(s + p)⊗t₁ᵤ pseudo-Jahn–Teller model with a state-dependent frequency: lowest level of a sector

A level |s⟩ (σz = −1) and three degenerate levels |i⟩ (σz = +1) are mixed by three degenerate vibrations aᵢ. Their number of quanta, N = Σaᵢ†aᵢ, has no cut-off, and in units of one quantum
H = N + 0.25σz − 0.1σzN + 0.2Σᵢ(|s⟩⟨i| + |i⟩⟨s|)(aᵢ + aᵢ†).
Enclose the lowest energy E among the states that H connects to |s⟩ with no quanta.

Bounds are rounded outwards (lower ones down, upper ones up). Gaps, misses and percentage errors come from the printed numbers.

Rotations and reflections leave one state for each N: (Σaᵢ†²)ʲ on the starting state for N = 2j, and Σaᵢ†|i⟩⟨s| on that for N = 2j+1. Raising an |s⟩ state gives Σaᵢaᵢ† = N + 3 as the squared norm, and lowering it gives N. In this chain d(n) = ⟨n|H|n⟩ and β(n) = ⟨n−1|H|n⟩², counting sites from 0.
d(2j) = 2j − 0.25 + 0.1(2j) = 2.2j − 0.25, β(2j) = 0.04(2j).
d(2j+1) = (2j+1) + 0.25 − 0.1(2j+1) = 1.8j + 1.15, β(2j+1) = 0.04(2j+3).
Thus d = −0.25, 1.15, 1.95, 2.95, 4.15, 4.75, 6.35, 6.55, … and β = 0, 0.12, 0.08, 0.2, 0.16, 0.28, 0.24, 0.36, ….

For any weight q > 0, a link can lower the energy by at most qψ(n)² + (β/q)ψ(n−1)², by a completed square. So H ≥ diag R, with R(n) = d(n) − q(n) − β(n+1)/q(n+1) and q(0) = 0. The weights q(2j) = 0.4(2j) and q(2j+1) = 0.4(2j+3) give
R(2j) = 2.2j − 0.25 − 0.4(2j) − 0.1 = 1.4j − 0.35,
R(2j+1) = 1.8j + 1.15 − 0.4(2j+3) − 0.1 = j − 0.15.
So R = −0.35, −0.15, 1.05, 0.85, 2.45, … and E ≥ R(0) = −0.35.

Now keep sites 0 to 3 exact. For the tail, q(2j) = 0.64(2j) and q(2j+1) = 0.64(2j+3) give
R(2j) = 2.2j − 0.25 − 0.64(2j) − 0.0625 = 0.92j − 0.3125,
R(2j+1) = 1.8j + 1.15 − 0.64(2j+3) − 0.0625 = 0.52j − 0.8325.
Beyond site 3, R(n) ≥ R(5) = 0.2075 ≥ x = −0.3331, so there the pivots of H − x, eliminated inwards by p(n) = d(n) − x − β(n+1)/p(n+1), are at least q(n). From q(4) = 2.56, rounding down:
p(3): 3.2831 − 0.16/2.56 → 3.2206
p(2): 2.2831 − 0.2/3.2206 → 2.2209
p(1): 1.4831 − 0.08/2.2209 → 1.447
p(0): 0.0831 − 0.12/1.447 → 0.0001
All are positive, so E ≥ −0.3331. The state ψ = (100, −24, 3) has Σψ² = 10585 and Σdψ² = −2500 + 662.4 + 17.55 = −1820.05, and the links subtract 2(2400√0.12 + 72√0.08) ≥ 1703.4, so ⟨H⟩ ≤ (−1820.05 − 1703.4)/10585 ≤ −0.3328.

The coupling lowers the level by S = d(0) − E ≈ 0.0829. Each row is a separate certificate, whose pivots keep more digits than the worked ones.
last site kept | lower (pivots) | upper (chain cut there) | gap/S | time
1 | −0.3344 | −0.3310 | 0.041 | 4 ms
2 | −0.332936 | −0.332882 | 6.5e-4 | 4 ms
3 | −0.3329353 | −0.3329341 | 1.4e-5 | 4 ms
4 | −0.3329347640 | −0.3329347555 | 1.0e-7 | 4 ms

The bound −0.35 misses by 21% of S, of which 71% is ⟨R⟩ − R(0) and 29% the dropped squares. Uncertified, ⟨N⟩ ≈ 0.0560 and ⟨σz⟩ ≈ −0.892.

Second-order perturbation theory about site 0 gives −0.25 − 0.12/1.4 ≈ −0.335714, which is too low by 3.4% of S. Fourth order adds (0.12/1.4²)(0.12/1.4 − 0.08/2.2) ≈ 0.003021, and the sum, −0.332693, is too high by 0.29% of S.

With the couplings scaled by λ, new round weights, and the miss and S taken from each row's upper bound:
λ | bound from the least R | E | its miss/S
0.25 | −0.256250 | [−0.255346, −0.255345] | 17%
0.5 | −0.27500 | [−0.27125, −0.27124] | 18%
1.5 | −0.44000 | [−0.43003, −0.43002] | 5.5%
2 | −0.5700 | [−0.5567, −0.5566] | 4.4%
3 | −0.9700 | [−0.8787, −0.8786] | 15%